Sums of squares for a spin-½ chain with XZX, XZ, ZX and Z terms

Each site n ∈ ℤ has a spin ½, with Pauli matrices Xₙ, Yₙ, Zₙ, and

H = Σₙ [XₙZₙ₊₁Xₙ₊₂ + 0.75 (XₙZₙ₊₁ + ZₙXₙ₊₁) − 0.5 Zₙ].

Bound the ground-state energy per site, e, by writing H as a constant plus squares.

Bounds are rounded outwards (lower ones down, upper ones up), but values after ≈ are rounded to the nearest. Gaps come from the printed numbers.

Term by term, e ≥ −3. Anticommuting terms do better: (0.75X₁Z₂ − 0.5Z₁)² = 0.8125 and (X₁Z₂X₃ + 0.75Z₃X₄)² = 1.5625, so e ≥ −√0.8125 − 1.25 ≥ −2.152.

A square A†A has a nonnegative mean, and a Pauli string's lies in [−1, 1]. Write ≃ for equality once summed over translates.
A = 2Z₃ + 4X₄ + 3X₂Z₃ + 2iY₂Z₃ − 3iX₁Y₂Z₃ has A†A = 42 − 12X₁ + 12X₂ − 12Z₂ + 18X₁Z₂ + 16Z₃X₄ + 24X₂Z₃X₄ ≃ 42 − 12Z₁ + 18X₁Z₂ + 16Z₁X₂ + 24X₁Z₂X₃.
The summand of H is then ≃ (1/24) A†A − 7/4 + (1/12) Z₁X₂, so e ≥ −7/4 − 1/12 = −11/6 ≈ −1.8333.

A better choice:
B = 3 − Z₂ + 2X₁Z₂ + X₂Z₃ + 2X₂Z₃X₄ has B†B = 19 − 4X₁ − 6Z₂ + 4X₄ + 12X₁Z₂ + 6X₂Z₃ + 12X₂Z₃X₄ ≃ 19 − 6Z₁ + 18X₁Z₂ + 12X₁Z₂X₃.
C = 3 − Z₃ + Z₂X₃ + 2Z₃X₄ + 2X₁Z₂X₃ has C†C = 19 + 4X₁ − 6Z₃ − 4X₄ + 6Z₂X₃ + 12Z₃X₄ + 12X₁Z₂X₃ ≃ 19 − 6Z₁ + 18Z₁X₂ + 12X₁Z₂X₃.
The summand of H is then ≃ (1/24) B†B + (1/24) C†C − 19/12, so e ≥ −19/12 ≈ −1.5833.

Matrix-product states of bond dimension χ give e ≤ −1.4692 (χ = 2) and −1.4728 (χ = 4 to 32). From its unrounded means, the best has ⟨B†B⟩ = 1.33 and ⟨C†C⟩ = 1.33. With their weights these contribute 0.055 + 0.055 = 0.110, which up to rounding is its excess over −19/12. The best product state found has −1.0245, which puts the correlation energy at about 0.4483. Gaps to −1.4728 below are fractions of that.

A semidefinite program finds the best squares built from all strings, of limited length, in a window of sites, with leftover terms of H bounded by their size:

most factors | most sites spanned | window | strings | e ≥ | gap | time
1 | 1 | 4 | 13 | −2.563 | 243% | 0.01 s
1 | 1 | 12 | 37 | −2.562 | 243% | 0.02 s
2 | 2 | 4 | 40 | −1.508 | 7.9% | 0.03 s
2 | 2 | 10 | 112 | −1.501 | 6.3% | 0.3 s
2 | 3 | 6 | 100 | −1.4775 | 1.0% | 0.2 s
3 | 3 | 4 | 112 | −1.4828 | 2.2% | 0.2 s
3 | 3 | 6 | 208 | −1.4772 | 0.98% | 2 s
2 | 3 | 10 | 184 | −1.4753 | 0.56% | 2 s

So −1.4753 ≤ e ≤ −1.4728. The lower bound comes from the row (2, 3, 10), by a separate certificate that is not printed. The row (2, 3, 6) falls from −1.4775 to −1.47881 when the squares may not use XₙXₙ₊₂ anywhere, −1.4786 without Xₙ, −1.4784 without Zₙ, −1.4779 without XₙZₙ₊₁, −1.4779 without ZₙXₙ₊₁, −1.4779 without XₙYₙ₊₁, −1.4779 without YₙXₙ₊₁ and −1.4777 without XₙXₙ₊₁. Other strings, which it uses no more than these, were not tested.

uncertified mean | best row's optimum | trial state
XₙZₙ₊₁Xₙ₊₂ | −0.823 | −0.828
XₙZₙ₊₁ | −0.477 | −0.478
ZₙXₙ₊₁ | −0.477 | −0.478
Zₙ | −0.126 | −0.144